Checking a proposed bound for a multi-spin Ising model in a transverse field on two triangles that share a side

Each site has a spin ½ with Pauli matrices X, Y, Z, and a string is a product of these. A bound on the lowest eigenvalue E₀ is claimed by adding the numbered lines. Is the proof sound, and is the claim true?
  (a) H = Z₁Z₂Z₃ + Z₂Z₃Z₄ − 3X₁ − 3X₂ − 3X₃ − 3X₄
    (1) −3X₁ ≥ −3
    (2) −3X₂ ≥ −3
    (3) −3X₃ + Z₁Z₂Z₃ ≥ −√10, as these anticommute
    (4) −3X₄ + Z₂Z₃Z₄ ≥ −√10, as these anticommute
    Claim: E₀ ≥ −6 − 2√10
  (b) H = −3Z₁Z₂Z₃ − 3Z₂Z₃Z₄ − 2X₁ − 2X₂ − 2X₃ − 2X₄
    (1) −2X₁ ≥ −2
    (2) −X₂ ≥ −1
    (3) −2X₃ − 3Z₁Z₂Z₃ ≥ −√13, as these anticommute
    (4) −2X₄ − 3Z₂Z₃Z₄ ≥ −√13, as these anticommute
    Claim: E₀ ≥ −3 − 2√13

Proved bounds are rounded outwards (lower ones down, upper ones up). Percentages come from the rounded numbers as printed.

(a) Line by line:
(1) (−3X₁)² = 9, so the minimum is −3.
(2) (−3X₂)² = 9, so the minimum is −3.
(3) (−3X₃ + Z₁Z₂Z₃)² = 10, so the minimum is −√10.
(4) (−3X₄ + Z₂Z₃Z₄)² = 10, so the minimum is −√10.
The left sides add up to H. So the proof is sound, and E₀ ≥ −6 − 2√10 ≥ −12.3246.

For an upper bound, take these blocks side by side (unnormalized, with Z = 1 on ↑):
  6|↑↑↑⟩ + 7|↑↑↓⟩ + 7|↑↓↑⟩ + 6|↑↓↓⟩ + 7|↓↑↑⟩ + 6|↓↑↓⟩ + 6|↓↓↑⟩ + 7|↓↓↓⟩ on sites 1, 2 and 3, with ⟨X₁⟩ = ⟨X₂⟩ = ⟨X₃⟩ = 84/85, ⟨Z₂Z₃⟩ = 0, ⟨Z₁Z₂Z₃⟩ = −13/85
  |↑⟩ + |↓⟩ on site 4, with ⟨X₄⟩ = 1, ⟨Z₄⟩ = 0
A term's mean is the product of its parts' means in the blocks. This gives ⟨H⟩ = −13/85 − 3·(84/85) − 3·(84/85) − 3·(84/85) − 3 = −1024/85 ≤ −12.0470.

Hence −12.3246 ≤ E₀ ≤ −12.0470, a gap of 2.3% of the trial energy's depth below the spectrum's mean (at 0). Numerically (uncertified) E₀ ≈ −12.1114, so the lower bound has 77% of the slack.

(b) Line by line:
(1) (−2X₁)² = 4, so the minimum is −2.
(2) (−X₂)² = 1, so the minimum is −1.
(3) (−2X₃ − 3Z₁Z₂Z₃)² = 13, so the minimum is −√13.
(4) (−2X₄ − 3Z₂Z₃Z₄)² = 13, so the minimum is −√13.
The left sides add up to H − (−X₂), not to H. With the missing term bounded by its size, the argument proves only E₀ ≥ −2 − 1 − √13 − √13 − 1 = −4 − 2√13 ≥ −11.2112, against the claimed −3 − 2√13 ≈ −10.2111.

For an upper bound, start from the state with X₁ = X₂ = X₃ = X₄ = 1. With c = cos θ and s = sin θ, U = exp(iθG/2) has U†PU = cP + i·sPG if P anticommutes with G. Apply U in turn for
  G = Z₂Z₃Y₄, c₁ = 15/17, s₁ = 8/17
  G = Y₁Z₂Z₃, c₂ = 15/17, s₂ = 8/17
Only products of the fixed strings have nonzero means in the starting state, so ⟨Z₁Z₂Z₃⟩ = s₂ = 8/17, ⟨Z₂Z₃Z₄⟩ = s₁ = 8/17, ⟨X₁⟩ = c₂ = 15/17, ⟨X₂⟩ = ⟨X₃⟩ = c₁c₂ = 225/289, ⟨X₄⟩ = c₁ = 15/17. This gives ⟨H⟩ = −3·(8/17) − 3·(8/17) − 2·(15/17) − 2·(225/289) − 2·(225/289) − 2·(15/17) = −2736/289 ≤ −9.4671. That does not contradict the claim.

On any set of mutually anticommuting strings P, Σ⟨P⟩² ≤ 1, because the operator Σ⟨P⟩P has the mean Σ⟨P⟩² and squares to that same number. These inequalities can be added with weights. The weighted sets
  1 × {Z₁Z₂Z₃, X₁}
  1 × {Z₁Z₂Z₃, X₂}
  1 × {Z₂Z₃Z₄, X₃}
  1 × {Z₂Z₃Z₄, X₄}
add up to 2⟨Z₁Z₂Z₃⟩² + 2⟨Z₂Z₃Z₄⟩² + ⟨X₁⟩² + ⟨X₂⟩² + ⟨X₃⟩² + ⟨X₄⟩² ≤ 4. By Cauchy–Schwarz, with each squared coupling divided by its coefficient in that sum,
  ⟨H⟩² ≤ 4·(9/2 + 9/2 + 4 + 4 + 4 + 4) = 100,
so E₀ ≥ −10. The claim is true, though its proof was not sound.

Hence −10 ≤ E₀ ≤ −9.4671, a gap of 5.6% of the trial energy's depth below the spectrum's mean (at 0). Numerically E₀ ≈ −9.5440, so the lower bound has 86% of the slack.